The ground-state spin of Cu₄Mn₄ as a pair of butterflies linked at the wing tips

Sites 1, 2, 5, 6 are Cu²⁺ (s = 1/2); sites 3, 4, 7, 8 are Mn²⁺ (s = 5/2). H = Σ J Sᵢ·Sⱼ over 12 bonds (model values, cm⁻¹):
J = 60 on 1–2, 5–6
J = 20 on 1–3, 1–4, 2–3, 2–4, 5–7, 5–8, 6–7, 6–8
J = 4 on 3–7, 4–8
Without diagonalizing, which total spin from 0 to 12 has the least energy E(S)? M is the total Sᶻ.

Bounds are rounded outwards (lower ones down, upper ones up) unless marked “about”. Differences and the percentage come from the printed bounds.

Lieb–Mattis fails on the loop 1–2–3–1, with its 3 antiferromagnetic bonds. A best collinear state turns 3, 4, 5, 6 down and frustrates 1–2, 5–6, for an energy −280 + 2×30 = −220 and |M| = 0.

S(A) sums the spins on the sites A, and a ⊗ b → c gives the sizes of two spins and of their sum. In a coupled state Sᵢ acts as gᵢS(A) (projection theorem), with g = 1 at first. Joining A to B adds the energy K times the product S(A)·S(B), where K = Σ J gᵢgⱼ over the bonds between them:
  Align S(1,2) to 1: g = 1/2, inner bonds 60×0.25 = 15.
  Align S(3,4) to 5: g = 1/2.
  Align S(5,6) to 1: g = 1/2, inner bonds 60×0.25 = 15.
  Align S(7,8) to 5: g = 1/2.
  S(5,6) with S(7,8), 1 ⊗ 5 → 4: product (20 − 2 − 30)/2 = −6, K = 4×20×(1/2)×(1/2) = 20, energy −120; g scales by (2 − 6)/20 = −1/5 and 6/5.
  S(3,4) with S(5,6,7,8), 5 ⊗ 4 → 1: product (2 − 30 − 20)/2 = −24, K = 2×4×(1/2)×(3/5) = 2.4, energy −57.6; g scales by (30 − 24)/2 = 3 and −2.
  S(1,2) with S(3…8), 1 ⊗ 1 → 0: product (0 − 2 − 2)/2 = −2, K = 4×20×(1/2)×(3/2) = 60, energy −120.
So min E ≤ 2×15 − 2×120 − 57.6 = −267.6, with S = 0. A matrix-product state certifies E(0) ≤ −269.6. Any sector with a lower bound above that is out.

Split H − 40M into solvable pieces, whose minima add up to a lower bound. M′ is a piece's own M:
  20 S₁·S₂ is least at 1/2 ⊗ 1/2 → 0: 20×(−0.75) = −15; likewise S₅·S₆
  4 S₃·S₇ − 20M′ is least at 5/2 ⊗ 5/2 → 4: 4×1.25 − 20×4 = −75; likewise S₄·S₈
  10 S(1,2,3)² − 20M′ is least at spin 3/2: 10×3.75 − 20×(3/2) = 7.5; likewise S(1,2,4)², S(5,6,7)² and S(5,6,8)²
Bonds in several pieces get their full J: 3×20 = 60 on 1–2 (and bonds equivalent by symmetry). The pieces' fields total 2×20 = 40 on every site. Subtract the squares' s(s+1) terms, 410. The sum is −2×15 − 2×75 + 4×7.5 − 410 = −560, so at M = S, E(S) ≥ −560 + 40S. That reaches −269.6 at S ≈ 7.26, and excludes S ≥ 8.

A moment bound minimizes ⟨H⟩ requiring only ⟨O†O⟩ ≥ 0 for spin polynomials O of a given degree (at degree 3, scalars and vectors on connected sites), and that S² acts as S(S+1) in the moments used. Optimality adds two facts about a sector's lowest state: ⟨[H, Sᵢ·Sⱼ×Sₖ]⟩ = 0, and ⟨[O, [H, O]]⟩ ≥ 0 for O = Σ c Sᵢ·Sⱼ. Certified bounds on E(S) (costs are for S = 0), with a dash where one wasn't run:
S | multiplets | degree 1 (7 moments, <0.1 s) ≥ | degree 2 (53, <0.1 s) ≥ | + optimality (53, <0.1 s) ≥ | + degree 3 (143, 0.1 s) ≥ | trial ≤
0 | 78 | −389.88 | −269.92 | −269.72 | −269.61 | −269.60
1 | 216 | −386.30 | −267.10 | −266.92 | −266.76 | −266.71
2 | 312 | −379.09 | −261.41 | – | – | –
3 | 360 | −368.16 | −252.84 | – | – | –
4 | 360 | −353.38 | −241.36 | – | – | –
5 | 316 | −334.49 | −226.94 | – | – | –
6 | 244 | −311.16 | −209.50 | – | – | –
7 | 168 | −283.77 | −188.94 | – | – | –
The spins not listed are already excluded.

Degree 1 removes none; degree 2 removes S = 1 to 7. E(0) is enclosed to 0.01 cm⁻¹ (0.0037% of 269.6). So the ground state has S = 0, as the collinear state suggests. The lowest level of another spin lies between −266.76 + 269.6 = 2.84 and −266.71 + 269.61 = 2.9 cm⁻¹ higher. In H − hM, no higher spin crosses before h = 2.84 cm⁻¹, about 3.0 T at g = 2 (0.9337 cm⁻¹ per tesla).

Uncertified, symmetrized ⟨Sᵢ·Sⱼ⟩ at S = 0 in the last relaxation (trial state in brackets), for one bond of each symmetry class: 0.25 (0.25) on 1–2, −1.49 (−1.49) on 1–3, −7.63 (−7.63) on 3–7.